Density-matrix bounds for HSiCl⁻ as the Si–Cl bond stretches, (7e, 6o)

The model geometry is Cs, with these bond lengths in Å: Si–Cl 2.26; Si–H 1.56. Angle: H–Si–Cl 94°. From there Si–Cl is set to r = 1.9, 2.26, 2.7, 3.3 and 3.8 Å, the pieces moving rigidly. At each point H is the Coulomb Hamiltonian of 7 electrons in the 6 natural orbitals of a ²A″ CASSCF/cc-pVDZ solution, with 13 inner orbitals (10 a′, 3 a″) kept full. This finite model is defined by its integrals in double precision, and its lower bounds say nothing about the continuum.

Orbitals at 2.26 Å (Cs labels; main atomic weights):
1 (a′): σ(Si–Cl); Cl 3p 77%, Si 3p 13%
2 (a′): σ(Si–H); H 1s 50%, Si 3s 29%
3 (a′): on Si; Si 3s 48%, Si 3p 42%
4 (a″): Si 3pπ
5 (a′): σ*(Si–Cl); Si 3p 62%, Cl 3p 9%, non-valence 22%
6 (a′): σ*(Si–H); Si 3p 44%, H 1s 38%

E(r) is H's lowest doublet eigenvalue, in millihartree (mEh) from −749.031 hartree. The correlation energy will mean its depth below Φ, the high-spin determinant of these orbitals with most weight in that state. How do the lower bounds hold up along this path, and what do they prove about its shape?

Energy bounds are rounded outwards (lower ones down, upper ones up). The gaps and percentages that follow come from the printed numbers, and are rounded up where marked ≤.

⟨H⟩ is linear in the one- and two-electron density matrices (the moments), so its minimum under conditions that every state obeys is a lower bound, here certified in interval arithmetic. The minimizing moments are called the optimum. With annihilators a, occupations n = a†a and their total N, ⟨B†B⟩ ≥ 0 for any linear combination B of monomials aa (D), a†a† (Q) or a†a (G). For aaa (T1) or a†aa (T2), the three-electron terms cancel in ⟨B†B + BB†⟩ ≥ 0. With S_z = S = 1/2, the sum rules are ⟨X(N↑ − 4)⟩ = ⟨X(N↓ − 3)⟩ = ⟨XS₊⟩ = 0 for X = 1 or a†a.

Full CI gives the trial state Ψ (²A″), which is numerically exact, so the gaps below are the lower bounds' own slack.
r | natural occupations | weight of Φ | correlation energy | E ≤
1.9 Å | 2.00 1.98 1.97 1.00 0.03 0.02 | 0.97 | 26.9 | 19.403
2.26 Å | 2.00 1.98 1.96 1.00 0.03 0.03 | 0.96 | 28.9 | −28.651
2.7 Å | 2.00 1.98 1.95 1.00 0.04 0.03 | 0.96 | 30.8 | −21.827
3.3 Å | 2.00 1.98 1.94 1.00 0.05 0.03 | 0.96 | 32.3 | −0.987
3.8 Å | 2.00 1.98 1.94 1.00 0.06 0.03 | 0.96 | 33.2 | 10.876

Lower bounds, with each gap as a share of the correlation energy:
r | DQ | DQG | DQG+T1 | DQG+T1+T2
1.9 Å | 6.88 (47%) | 18.029 (5.1%) | 19.227 (0.65%) | 19.401 (≤ 0.0075%)
2.26 Å | −43.16 (50%) | −30.254 (5.5%) | −28.913 (0.91%) | −28.654 (0.010%)
2.7 Å | −37.74 (52%) | −23.600 (5.8%) | −22.100 (0.89%) | −21.832 (0.016%)
3.3 Å | −16.41 (48%) | −2.791 (5.6%) | −1.188 (0.62%) | −0.991 (0.012%)
3.8 Å | −4.00 (45%) | 9.096 (5.4%) | 10.710 (0.50%) | 10.874 (≤ 0.0061%)
mean seconds | 0.2 | 0.3 | 0.4 | 2.7

Next is the DQG optimum, uncertified. An eigenvalue is the least value of a condition's mean square over B with coefficients of norm 1 (– if above −10⁻⁵).
r | DQG gap | largest difference from Ψ's occupations | T1 eigenvalue | T2 eigenvalue | gap closed by T1
1.9 Å | 1.374 | 0.0031 | −0.0032 | −0.0065 | 87%
2.26 Å | 1.603 | 0.0036 | −0.0036 | −0.0068 | 84%
2.7 Å | 1.773 | 0.0043 | −0.0045 | −0.0078 | 85%
3.3 Å | 1.804 | 0.0053 | −0.0050 | −0.0086 | 89%
3.8 Å | 1.780 | 0.0058 | −0.0052 | −0.0085 | 91%

At 2.26 Å, Ψ has the leading weights |222100⟩ 0.965, |220120⟩ 0.0096, |221110⟩ 0.0071 (digits are occupations of that point's natural orbitals, in order). The DQG optimum violates T1, for example on orbitals 3 [on Si] and 4 [Si 3pπ]. For B = a₄↓a₄↑a₃↓ (braces are anticommutators), {B†, B} = n₃↓n₄↑n₄↓ + (1−n₃↓)(1−n₄↑)(1−n₄↓) = 1 − n₃↓ − n₄↑ − n₄↓ + n₃↓n₄↑ + n₃↓n₄↓ + n₄↑n₄↓ has the rounded mean 0.0000 in Ψ, but −0.0009 in that optimum. Alone, this inequality gives E ≥ −30.241, closing 0.8% of the gap.

That optimum also violates T2, for example on orbitals 2 [σ(Si–H)], 3 [on Si], 5 [σ*(Si–Cl)] and 6 [σ*(Si–H)]. Take B₁ = a†₂↓a₆↓a₃↓ and B₂ = a†₆↑a₆↓a₅↑.
rounded mean of | Ψ | DQG
{B₁†, B₁} = (1−n₂↓)n₃↓n₆↓ + n₂↓(1−n₃↓)(1−n₆↓) = n₂↓ − n₂↓n₃↓ − n₂↓n₆↓ + n₃↓n₆↓ | 0.0251 | 0.0209
{B₂†, B₂} = n₅↑(1−n₆↑)n₆↓ + (1−n₅↑)n₆↑(1−n₆↓) | 0.0032 | 0.0003
{B₁†, B₂} = [n₆↓ + (1−n₆↓)]a†₃↓a†₆↑a₅↑a₂↓ = a†₃↓a†₆↑a₅↑a₂↓ | −0.0046 | −0.0047
In the last column the cross term's size exceeds the Cauchy–Schwarz limit √(0.0209×0.0003) = 0.0025. For B = B₁ + 3B₂, ⟨B†B + BB†⟩ = 0.0209 + 9×0.0003 − 6×0.0047 = −0.0046, against 0.0263 in Ψ. Alone, this 2×2 block gives E ≥ −30.250, closing 0.2% of the gap.

At 3.3 Å, where the DQG gap is largest in mEh, Ψ has the leading weights |222100⟩ 0.957, |220120⟩ 0.020, |202102⟩ 0.0067. The DQG optimum violates T1, for example on orbitals 2 [σ(Si–H)], 3 [on Si], 5 [Si 3p] and 6 [σ*(Si–H)]. Take B₁ = a₆↑a₅↓a₅↑, B₂ = a₆↑a₃↓a₃↑ and B₃ = a₆↑a₂↓a₂↑.
rounded mean of | Ψ | DQG
{B₁†, B₁} = n₅↑n₅↓n₆↑ + (1−n₅↑)(1−n₅↓)(1−n₆↑) = 1 − n₅↑ − n₅↓ − n₆↑ + n₅↑n₅↓ + n₅↑n₆↑ + n₅↓n₆↑ | 0.9580 | 0.9609
{B₂†, B₂} = n₃↑n₃↓n₆↑ + (1−n₃↑)(1−n₃↓)(1−n₆↑) | 0.0282 | 0.0247
{B₃†, B₃} = n₂↑n₂↓n₆↑ + (1−n₂↑)(1−n₂↓)(1−n₆↑) | 0.0027 | 0.0011
{B₁†, B₂} = [n₆↑ + (1−n₆↑)]a†₅↑a†₅↓a₃↓a₃↑ = a†₅↑a†₅↓a₃↓a₃↑ | −0.1392 | −0.1402
{B₁†, B₃} = [n₆↑ + (1−n₆↑)]a†₅↑a†₅↓a₂↓a₂↑ = a†₅↑a†₅↓a₂↓a₂↑ | −0.0105 | −0.0126
{B₂†, B₃} = [n₆↑ + (1−n₆↑)]a†₃↑a†₃↓a₂↓a₂↑ = a†₃↑a†₃↓a₂↓a₂↑ | 0.0053 | 0.0062
For B = B₁ + 6B₂ − 9B₃, the last column gives ⟨B†B + BB†⟩ = 0.9609 + 36×0.0247 + 81×0.0011 − 12×0.1402 + 18×0.0126 − 108×0.0062 = −0.1860, against 0.1381 in Ψ. Alone, this 3×3 block gives E ≥ −2.597, closing 11% of the gap.

That optimum also violates T2, for example on orbitals 2 [σ(Si–H)], 3 [on Si] and 6 [σ*(Si–H)]. Take B₁ = a†₆↑a₃↓a₂↓ and B₂ = a†₃↑a₆↓a₂↓.
rounded mean of | Ψ | DQG
{B₁†, B₁} = n₂↓n₃↓(1−n₆↑) + (1−n₂↓)(1−n₃↓)n₆↑ = n₆↑ + n₂↓n₃↓ − n₂↓n₆↑ − n₃↓n₆↑ | 0.9591 | 0.9665
{B₂†, B₂} = n₂↓(1−n₃↑)n₆↓ + (1−n₂↓)n₃↑(1−n₆↓) | 0.0040 | 0.0023
{B₁†, B₂} = −[n₂↓ + (1−n₂↓)]a†₃↑a†₃↓a₆↓a₆↑ = −a†₃↑a†₃↓a₆↓a₆↑ | 0.0474 | 0.0568
In the last column the cross term's size exceeds the Cauchy–Schwarz limit √(0.9665×0.0023) = 0.0471. For B = B₁ − 13B₂, ⟨B†B + BB†⟩ = 0.9665 + 169×0.0023 − 26×0.0568 = −0.1216, against 0.4027 in Ψ. Alone, this 2×2 block gives E ≥ −2.774, closing 0.9% of the gap.

At 3.8 Å, Ψ has the leading weights |222100⟩ 0.956, |220120⟩ 0.024, |202102⟩ 0.0068. The DQG optimum violates T1, for example on orbitals 2 [σ(Si–H)], 3 [on Si], 5 [Si 3p] and 6 [σ*(Si–H)]. Take B₁ = a₆↑a₅↓a₅↑, B₂ = a₆↑a₃↓a₃↑ and B₃ = a₆↑a₂↓a₂↑.
rounded mean of | Ψ | DQG
{B₁†, B₁} = n₅↑n₅↓n₆↑ + (1−n₅↑)(1−n₅↓)(1−n₆↑) = 1 − n₅↑ − n₅↓ − n₆↑ + n₅↑n₅↓ + n₅↑n₆↑ + n₅↓n₆↑ | 0.9567 | 0.9591
{B₂†, B₂} = n₃↑n₃↓n₆↑ + (1−n₃↑)(1−n₃↓)(1−n₆↑) | 0.0321 | 0.0286
{B₃†, B₃} = n₂↑n₂↓n₆↑ + (1−n₂↑)(1−n₂↓)(1−n₆↑) | 0.0026 | 0.0010
{B₁†, B₂} = [n₆↑ + (1−n₆↑)]a†₅↑a†₅↓a₃↓a₃↑ = a†₅↑a†₅↓a₃↓a₃↑ | −0.1517 | −0.1528
{B₁†, B₃} = [n₆↑ + (1−n₆↑)]a†₅↑a†₅↓a₂↓a₂↑ = a†₅↑a†₅↓a₂↓a₂↑ | −0.0095 | −0.0129
{B₂†, B₃} = [n₆↑ + (1−n₆↑)]a†₃↑a†₃↓a₂↓a₂↑ = a†₃↑a†₃↓a₂↓a₂↑ | 0.0053 | 0.0064
For B = B₁ + 6B₂ − 9B₃, the last column gives ⟨B†B + BB†⟩ = 0.9591 + 36×0.0286 + 81×0.0010 − 12×0.1528 + 18×0.0129 − 108×0.0064 = −0.2229, against 0.1011 in Ψ. Alone, this 3×3 block, the better of two tried, gives E ≥ 9.313, closing 12% of the gap.

One point's lower bound and another's upper bound enclose E(3.8 Å) − E(2.26 Å), which the trial energies put at 39.527.
conditions | at least | at most | width over that
DQG | 9.096 − (−28.651) = 37.747 | 10.876 − (−30.254) = 41.13 | 8.6%
DQG+T1 | 10.710 − (−28.651) = 39.361 | 10.876 − (−28.913) = 39.789 | 1.1%
DQG+T1+T2 | 10.874 − (−28.651) = 39.525 | 10.876 − (−28.654) = 39.53 | 0.013%
DQG proves that 2.26 Å is the lowest of these points in this orbital space, whereas DQ cannot rule out 2.7 Å.